O(3) quantum rotors on the trellis lattice

Each site of the infinite trellis lattice (the 3.3.3.4.4 tiling, of ladders joined by zigzag bonds) has a unit vector n with 3 components, whose squared angular momentum L² has levels l(l + 1). A site has 2 leg bonds, 1 rung bond and 2 zigzag bonds.
H = ½ Σ L_i² − 0.2 Σ_leg n_i·n_j − 0.1 Σ_rung n_i·n_j − 0.2 Σ_zigzag n_i·n_j.
Bound the ground-state energy per site, e.

Bounds are rounded outwards (lower ones down, upper ones up). Gaps come from the printed bounds.

Write the coupling as −0.45n·γn, where the matrix γ has 2/9 on leg bonds, 1/9 on rung bonds and 2/9 on zigzag bonds. Then −1 ≤ γ ≤ 1, and dropping L² gives e ≥ −0.45. Next give each bond the share |γ_ij| of its ends' kinetic energy. Its ground state is rotation invariant, and there it is |γ_ij| times the pendulum L² − 0.9 cos θ, with cos θ = n_i·n_j, which is tridiagonal on the zonal harmonics C_l, since cos θ C_l = ((l + 1)C_(l+1) + l C_(l−1))/(2l + 1). Its off-diagonal entries are negative, so putting any positive numbers in place of the C_l bounds it by the least ratio of a row's value to its C_l. Successive ratios C_l/C_(l−1) = 0.144, 0.0645, 1, 1, … give at least −0.1299. The shares add up to ½ per site, so e ≥ −0.065.

Completing a square gives L_i² ≥ div F_i − F_i² for any tangent field F_i. For a matrix B = b(γ), let F_i be the part of (Bn)_i tangent to the sphere, and s = n_i·(Bn)_i. Then L_i² ≥ 2(B_ii − s) + s² − (Bn)_i², and s² − 2s ≥ −1. What is left of H is a quadratic form in unit vectors, which its extreme eigenvalue bounds, so
e ≥ tr b − 1/2 − ½ max(b² + 0.9γ),
with the trace taken per site and the maximum over −1 ≤ γ ≤ 1. Closed walks, with steps u = 2/9, v = 1/9 and w = 2/9, give tr γ² = 2u² + v² + 2w² = 17/81, tr γ³ = 6uw² = 16/243, tr γ⁴ = 6u⁴ + 12u²v² + 24u²w² + v⁴ + 8v²w² + 6w⁴ = 73/729 and tr γ⁵ = 60u³w² + 40uv²w² + 40uw⁴ ≈ 0.0596, while tr γ = 0.
b = 1.139 − 0.395γ has tr b = 1.139 and b² + 0.9γ = 1.297321 + 0.00019γ + 0.156025γ² ≤ 1.4536, so e ≥ −0.088.
b = 1.103 − 0.426γ − 0.11γ² has tr b ≈ 1.07991 and b² + 0.9γ = 1.216609 − 0.039756γ − 0.061184γ² + 0.09372γ³ + 0.0121γ⁴ ≤ 1.2215, so e ≥ −0.031.
b = 1.096 − 0.413γ − 0.097γ² − 0.037γ³ has tr b ≈ 1.07321 and b² + 0.9γ = 1.201216 − 0.005296γ − 0.042055γ² − 0.000982γ³ + 0.039971γ⁴ + 0.007178γ⁵ + 0.001369γ⁶ ≤ 1.2015, so e ≥ −0.028.
The spherical model's b = √(1.164 − 0.9γ) has tr b ≥ 1.0572 by Gauss quadrature, so e ≥ −0.025.

From above, independent rotors with |ψ|² = exp(κ cos θ) have ⟨cos θ⟩ = m(κ) = coth κ − 1/κ and energy ¼κm − 0.45m². No κ that was tried goes below 0. Let h = 0.9γn. The Jastrow state |ψ|² = exp(½β Σ n·h) has, by parts, the energy (¼β − ½)⟨n·h⟩. Take β = 0.94. Given the neighbours, n·h has the mean |h|m(β|h|). As m(x)/x falls, |h| ≤ 0.9, and ⟨h²⟩ ≥ 0.17 by Griffiths' inequality, ⟨n·h⟩ ≥ (17/90)m(0.846) ≥ 0.05088, and e ≤ −0.013. If |ψ|² is the distribution of the directions of correlated Gaussian vectors, the bound is only −0.011.

The table collects the lower bounds, by the degree of b. Gaps to −0.013 are relative to the best trial state's |e|, 0.013.
method | e ≥ | gap | seconds
single bonds | −0.065 | 400% | –
degree 1 | −0.088 | 577% | 0.003
degree 2 | −0.031 | 138% | 0.003
degree 3 | −0.028 | 115% | 0.004
degree 5 | −0.025 | 92% | 0.006
degree 8 | −0.025 | 92% | 0.02
square root | −0.025 | 92% | 0.1
So −0.025 ≤ e ≤ −0.013. Second-order perturbation theory gives −(0.04 + 1/2 × 0.01 + 0.04)/6 ≈ −0.014, which isn't excluded. Spin waves give −0.45 + 0.909 ≈ 0.46, above a trial state.

With the coupling scaled, and the better lower bound's gap relative to the size of the upper bound:
factor | e ≥ (bonds) | e ≥ (square root) | e ≤ | state | gap
1/8 | −0.001059 | −0.000339 | −0.000221 | Jastrow | 53%
1/4 | −0.00421 | −0.00138 | −0.00088 | Jastrow | 57%
1/2 | −0.01668 | −0.00573 | −0.00349 | Jastrow | 64%
2 | −0.233 | −0.114 | −0.048 | Gaussian | 138%
4 | −0.728 | −0.482 | −0.308 | product | 56%
16 | −4.777 | −4.063 | −3.789 | product | 7.2%